Dicke model of 2 + 2 qubits with a diamagnetic term

Qubits with Pauli matrices X, Y, Z form groups of N = 2 and 2, and Σₛ sums over group s. They couple to an untruncated mode through q = a + a† and yₛ = ΣₛXᵢ/√Nₛ. In units of a's quantum,
H = a†a + 0.25Σ₁Zᵢ + 0.5Σ₂Zᵢ + 0.25q² + 0.25qy₁ + 0.3qy₂.
Enclose the ground energy E over all spin sectors, and ⟨q²⟩.

Bounds and percentage ranges are rounded outwards (lower ends down, upper ends up), and product states' energies are rounded up. Gaps and percentage errors come from the printed numbers.

With |A|² = A†A, a†a = |a − a†|²/4 + q²/4 − 1/2, so the commuting coordinates x = (q, y₁, y₂) have the potential xᵀKx/4, with K = [2, 0.5, 0.6; 0.5, 0, 0; 0.6, 0, 0]. The qubits' splittings are Δ = 0.5, 1. If each group were an oscillator (Holstein–Primakoff), the squared frequencies would be the eigenvalues of diag(1, 0.5, 1)(K + diag(0, 0.5, 1)), so z³ − 3.25z² + 2.265z − 0.285 = 0 and z ≈ 0.161, 0.758, 2.33. The unrounded roots estimate E as (Σ√z − 2.5)/2 − 1.5 ≈ −1.35053. A product state with ⟨X⟩ = 0, 0, and each mode in its best Gaussian state, gives E ≤ −1.29289. Ritz's method on 279 permutation-symmetric states about it gives E ≤ −1.34788, a gain of C ≈ 0.0550.

From below, subtract |A|²/4 for one operator A on each mode and each qubit, as if the ground state were a Gaussian in x.
For a: A = (a − a†) + 1.378q + 0.277y₁ + 0.259y₂. Its commutator leaves (1.378 − 1)/2 = 0.189.
For a qubit of group 1: A = −icY + 0.742(X − y₁/√2) + (0.19q + 0.686y₁ − 0.034y₂)/√2. Its own X has the weight 0.742 + (0.686 − 0.742)/2 = 0.714, so c = 0.5/0.714 ≈ 0.70028 makes the commutator supply 0.25Z. In the sum over the group, Σ(X − y/√N)² = N − y² and its cross terms cancel, so the group costs 2(c² + 0.742²)/4 ≤ 0.52048.
For a qubit of group 2: A = −icY + 1.025(X − y₂/√2) + (0.252q − 0.049y₁ + 0.991y₂)/√2. Its own X has the weight 1.025 + (0.991 − 1.025)/2 = 1.008, so c = 1/1.008 ≈ 0.99206, and the cost is 2(c² + 1.025²)/4 ≤ 1.01741.
Let W's rows be the linear forms in x that end each A. What is left of K is
K + diag(0, 0.742², 1.025²) − WᵀW = [0.001512, 0.000302, −0.000174; 0.000302, 0.000838, 0.00014; −0.000174, 0.00014, 0.000307].
That is positive semidefinite, with the nonzero pivots 0.0015, 7.8e-4, 2.5e-4, so E ≥ 0.189 − 0.52048 − 1.01741 = −1.34889.

With more digits, and with parts of W left out:
restriction | lower bound | gap/C | time
no x in the mode's A (adiabatic) | −2.001 | 12 | 20 ms
W diagonal | −1.827 | 8.7 | 20 ms
no q in the qubits' A | −1.376 | 0.51 | 20 ms
no y in the mode's A | −1.453 | 1.9 | 20 ms
no restriction | −1.34829 | 0.0075 | 20 ms
The oscillator estimate is too low by 4.0% to 4.9% of C.

Re-optimized squares give H + 0.05q² ≥ −1.30893 and H − 0.05q² ≥ −1.39055. Subtracting E ≤ −1.34788 and dividing shows 0.779 ≤ ⟨q²⟩ ≤ 0.8534 in the ground state, where a's vacuum has 1.

With one thing changed, and C taken afresh in each row:
change | product state's ⟨X⟩ | its energy | oscillator estimate | E | gap/C
mode–qubit couplings × 0.25 | 0, 0 | −1.2928932 | −1.2960085 | [−1.2960038, −1.2960027] | 3.5e-4
× 0.5 | 0, 0 | −1.292893 | −1.305670 | [−1.305582, −1.305566] | 0.0013
× 0.75 | 0, 0 | −1.292893 | −1.322982 | [−1.322447, −1.322355] | 0.0031
× 1.5 | 0, 0 | −1.2928 | −1.4968 | [−1.4434, −1.4383] | 0.035
× 2 | 0.866, 0.72 | −1.485 | unstable | [−1.675, −1.635] | 0.27
each N × 4 | 0, 0 | −5.79289 | −5.85053 | [−5.84992, −5.84977] | 0.0026
each N × 20 | 0, 0 | −29.792893 | −29.850528 | [−29.850403, −29.850372] | 5.4e-4